Quantum free energy of a crystal with the caesium chloride structure at T = 1/10

An infinite crystal has lattice vectors (2, 0, 0), (0, 2, 0) and (0, 0, 2), with A of mass 4 at (0, 0, 0) and B of mass 1 at (1, 1, 1). Each pair along a unit vector n has energy ½κ(n·(u − u′))² in its displacements, with κ = 6 at distance √3 and κ = 1 at distance 2. With ħ and Boltzmann's constant 1, bound W, the excess of the quantum over the classical free energy per mode.

Bounds are rounded outwards (lower ones down, upper ones up), and the gaps between them come from the printed numbers.

W is the mean of g = T ln(sinh y/y), y = 5√x, over the eigenvalues x = ω² of D, the matrix of force constants with each row divided by the mass of its site. As a sum of T ln(1 + x/ν²) over Matsubara frequencies ν, g(x) has derivatives of alternating sign. Since (a − b)² ≤ 2a² + 2b² for each spring, x is at most twice the highest ω² of one atom with the rest clamped, so x ≤ 36.

Site A has eight springs of 6 to mass 1 and six springs of 1 to mass 4, so its own block of D has eigenvalues 9/2, 9/2, 9/2 and it adds to tr D² 3×(9/2)² + 8×9 + 6×1/16 = 1065/8.
Site B has eight springs of 6 to mass 4 and six springs of 1 to mass 1, so its own block of D has eigenvalues 18, 18, 18 and it adds to tr D² 3×18² + 8×9 + 6×1 = 1050.

For k = 0, 1, …, the moments mₖ = ⟨xᵏ⟩ begin 1, 45/4, 3155/16, 122925/32, 19686819/256, 798045975/512. The means of (36 − x)xᵏ begin 99/4, 3325/16, 104235/32, 15715581/256, 619404993/512.

A Gauss, Radau or Lobatto rule replaces the spectrum by a few weighted nodes with the same moments up to order K, fixing none, one or both ends of x's range as nodes. The others are the roots of a polynomial that is orthogonal under the weight which vanishes at those ends. The rule integrates a Hermite interpolant of g, whose remainder has one sign, so rules with a node at 0 give lower bounds and the others upper bounds.
K = 1: Lobatto gives (11/16) g(0) + (5/16) g(36), so W ≥ 0.809.
   Gauss gives g(45/4), so W ≤ 1.326.
K = 2: Radau gives (226/631) g(0) + (405/631) g(631/36), so W ≥ 1.103.
   Radau gives 0.89662 g(3325/396) + 0.103376 g(36) ≈ 0.99721 + 0.26780, so W ≤ 1.266.
K = 3: Lobatto gives 0.31922 g(0) + 0.65228 g(15.674) + 0.028495 g(36) ≈ 0 + 1.051 + 0.074, so W ≥ 1.125.
   Gauss, from the roots of 3616x² − 83100x + 221845, gives 0.51431 g(3.0833) + 0.48569 g(19.898) ≈ 0.304 + 0.899, so W ≤ 1.203.
K = 4: Radau, from the roots of x² − 24.85x + 94.08, gives 0.1246 g(0) + 0.4136 g(4.660) + 0.4618 g(20.19) ≈ 0 + 0.319 + 0.862, so W ≥ 1.181.
   Radau, from the roots of x² − 22.506x + 57.358, gives 0.5026 g(2.930) + 0.49487 g(19.576) + 0.002498 g(36) ≈ 0.2874 + 0.9072 + 0.0065, so W ≤ 1.202.

Gaps are relative to the last row's midpoint, W ≈ 1.20, and some odd K are skipped.
K | W ≥ | W ≤ | gap/W
5 | 1.187 | 1.200 | 1.1%
6 | 1.1940 | 1.1987 | 0.39%
7 | 1.1943 | 1.1973 | 0.25%
8 | 1.1954 | 1.1971 | 0.14%
10 | 1.19647 | 1.19693 | 0.038%
12 | 1.19656 | 1.19680 | 0.020%
These rules and 12 exact moments took 0.6 s. The Wigner–Kirkwood series begins with about 4.688 − 68.47 + 2117 − 79470 ≈ −77417, with growing terms. At K = 8, knowing only x ≤ 72 gives W ≤ 1.1972, and having no ceiling W ≤ 1.1973, which multiply the gap by 1.1 and 1.1.

The derivatives of √x alternate too, so the K = 12 rules put the zero-point energy per mode at 1.5245 ≤ ⟨ω⟩/2 ≤ 1.5262.